Particular solutions in a convex hexagon

The vertices are A(0, 0), B(4, 0), C(9, 1), D(7, 3), E(2, 2) and F(0, 1), anticlockwise. Enclose the lowest eigenvalues of the continuum −∇² with hard walls.

Bounds are rounded outwards (lower ones down, upper ones up), and the relative error ε is rounded up.

In polar coordinates about a corner, with θ = 0 on the next side and continuous across the polygon, write [ν] = J_ν(1.43r) sin νθ. If ν is a multiple of 180°/angle, this vanishes on both adjacent sides. The sum u of the terms below solves −∇²u = 1.43²u exactly, and is fitted to be small on the walls. Every fit starts from an accurate finite-element estimate of the level.

corner | angle | terms | r, θ at (5, 1.5) | value there
A | 90° | −0.24[2] + 0.27[4] | 5.220, 16.7° | 0.0396
B | 168.69° | 0.14[1.067] − 0.24[2.134] − 0.09[3.201] − 0.08[4.268] | 1.803, 45.0° | −0.0601
C | 56.31° | 0.84[3.197] | 4.031, 37.9° | 0.1755
D | 123.69° | 0.99[1.455] + 0.69[2.911] + 0.82[4.366] | 2.500, 25.6° | 0.5842
E | 164.74° | 0.33[1.093] − 0.34[2.185] + 0.47[3.278] − 0.36[4.370] | 3.041, 144.0° | 0.3409
F | 116.57° | 0.2[1.544] − 0.37[3.088] | 5.025, 95.7° | −0.0790

side | u at its midpoint, corner by corner | proved bound on its size along the side
AB | 0.003 − 0.139 + 0.005 + 0.121 = −0.010 | 0.026
BC | −0.030 + 0.081 − 0.041 − 0.011 = −0.001 | 0.026
CD | 0.0383 − 0.0016 − 0.1003 + 0.0642 = 0.0006 | 0.013
DE | 0.0670 − 0.0157 − 0.0392 − 0.0244 = −0.0123 | 0.013
EF | −0.1168 + 0.0043 + 0.1463 − 0.0326 = 0.0012 | 0.0071
FA | −0.0077 + 0.0311 − 0.0242 − 3×10⁻⁵ ≈ −0.0008 | 0.0053

On the disc of radius 1.05 about (5, 1.5), the angular mean of u is 1.001 J₀(1.43r), whose square integrates to 1.001²π×1.05²(J₀² + J₁²), with J₀ = 0.511 and J₁ = 0.558 at the rim. So ‖u‖ ≥ 1.40. Then ε = (wall maximum)√area/‖u‖ ≤ 0.026√17/1.40 ≤ 0.077, and Moler–Payne puts a level between 1.43²/(1 ± ε), in [1.89, 2.22]. It is λ₁, since finite elements prove λ₂ ≥ 2.75. Longer sums, with the wavenumber refitted, give:

terms | relative error ε | lower | upper | time
24 | 0.0036 | 2.044 | 2.060 | 0.4 s
32 | 0.00028 | 2.0516 | 2.0528 | 0.6 s
40 | 1.9×10⁻⁵ | 2.052156 | 2.052235 | 0.5 s
48 | 8.0×10⁻⁶ | 2.052179 | 2.052213 | 0.5 s

With one corner left out and all 40 terms placed at the others, ε is 0.039 without B (ν = 1.067), 0.023 without D (ν = 1.455), 0.018 without E (ν = 1.093), 0.00098 without F (ν = 1.544), 0.00016 without C (ν = 3.197) and 0.00011 without A (ν = 2).

Higher levels are enclosed in the same way, and numbered by finite-element bounds on their neighbours.

level | the one before ≤ | the next ≥ | ε, 48 terms | enclosure
2 | 2.06 | 3.73 | 7.9×10⁻⁶ | 2.777368 to 2.777413
3 | 2.78 | 4.94 | 2.8×10⁻⁵ | 3.77779 to 3.77802
4 | 3.78 | 6.33 | 0.00013 | 5.0194 to 5.0208